Free energy of the spin-½ transverse-field Ising antiferromagnet on the Lieb lattice at T = 2

The infinite Lieb lattice has sites A, B and C in each cell (x,y). The bonds are A–B, A–B(−1,0), A–C, A–C(0,−1) and their translates, where a bare letter means cell 0. Each site has Pauli matrices X, Y, Z, and H is the sum of XᵢXⱼ over bonds and −3 Zᵢ over sites. Bound f = −T ln tr e^(−H/T) per site.

Bounds are rounded outwards (lower ones down, upper ones up). Gaps and their scale Δ come from the printed numbers, and Δ is rounded up.

Cover the lattice with copies of a tile of N sites. The product of their Gibbs states gives Nf ≤ −T ln tr e^(−H_tile/T) + ⟨cut bonds⟩ (Gibbs–Bogoliubov). For a lower bound, put bonds related by H's symmetries in one class, and divide each coupling in the tile by the share of its class that the tiles keep. H is then the mean of that tiling's symmetric images, and as f is concave in H, Nf is at least the scaled tile's free energy.

The tile 1 = A, 2 = B, 3 = C has these levels.
even number of ↓: on ↑↑↑, ↑↓↓, ↓↑↓, ↓↓↑, [−9, 0, 1, 1; 0, 3, 1, 1; 1, 1, 3, 0; 1, 1, 0, 3] gives −9.167, 1.676, 3, 4.490
odd number of ↓: on ↑↑↓, ↑↓↑, ↓↑↑, ↓↓↓, [−3, 0, 1, 1; 0, −3, 1, 1; 1, 1, −3, 0; 1, 1, 0, 9] gives −4.490, −3, −1.676, 9.167
With them unrounded, the trace is e^(4.5833) + e^(2.245) + e^(3/2) + e^(0.84) + e^(−0.84) + … ≈ 114.846, and the cut bonds average zero, so f ≤ −3.1623. Scaling 1–2, 1–3 by 2 makes the trace e^(4.8324) + e^(3.053) + e^(3/2) + e^(0.28) + e^(−0.28) + … ≈ 153.53, so f ≥ −3.3560.

These are the bounds from the most compact tiles found, with times that leave out that search.
N | bonds kept | f ≥ | f ≤ | time
3 | 2 of 4 | −3.3560 | −3.1623 | 0.03 s
6 | 5 of 8 | −3.3087 | −3.1792 | 0.02 s
9 | 8 of 12 | −3.2960 | −3.1849 | 0.2 s

Now order the sites by y, then x, then letter. Give each a shield, a few earlier sites, and let h be its bonds to earlier sites plus its field. By strong subadditivity, f is at least the mean over sites of ⟨h⟩ − T[S(site and shield) − S(shield)]. Each term alone is at least −T ln λmax(R), where R is e^(−h/T) traced over the site.
A has the earlier neighbours B(−1,0), C(0,−1), and R has eigenvalues 4.705 (×2), 6.231 (×2). Its shield then grows by C(1,−1), C(−1,0).
B has the earlier neighbour A, and R = 5.066. Its shield then grows by C(1,−1), C(2,−1), C(3,−1).
C has the earlier neighbour A, and R = 5.066. Its shield then grows by C(−1,0), C(−2,0), B.
So −(2/3) ln(6.231 × 5.066 × 5.066) gives f ≥ −3.39. The Markov entropy decomposition instead minimizes that mean over density matrices that agree wherever their images under H's symmetries overlap, with shields grown to k sites. Its gap to the best tiling's f ≤ −3.1849 is given relative to Δ = 1.85, the most that the best lower bound lets f lie below −T ln 2.
k | unknown averages | f ≥ | gap/Δ | time
1 | 13 | −3.2586 | 4.0% | 0.2 s
2 | 33 | −3.2410 | 3.0% | 0.1 s
3 | 145 | −3.2353 | 2.7% | 0.3 s
4 | 623 | −3.2345 | 2.7% | 2 s

These are some uncertified averages in the density matrices that attain those bounds, with a dash where none of them holds the sites.
average | k = 1 | k = 2 | k = 4
⟨XX⟩ on A, B | −0.256 | −0.232 | −0.215
⟨Z⟩ on A | 0.817 | 0.819 | 0.831
⟨Z⟩ on B | 0.847 | 0.862 | 0.865
⟨XX⟩ on B(−1,0), C(0,−1) | 0.371 | 0.135 | 0.063
⟨XX⟩ on A, C(1,−1) | – | −0.303 | −0.028
⟨XX⟩ on C, C(−1,0) | – | 0.104 | 0.015

For comparison, the high-temperature series −T ln 2 − (31/6)T⁻¹ + (391/36)T⁻³ is no bound. It is set beside the bounds on f here.
T | k = 3 ≥ | tiles ≤ | series
8 | −6.172 | −6.145 | −6.170
4 | −3.927 | −3.885 | −3.895
2 | −3.236 | −3.184 | −2.612
1 | −3.140 | −3.079 | 5.001
1/2 | −3.156 | −3.074 | 76.209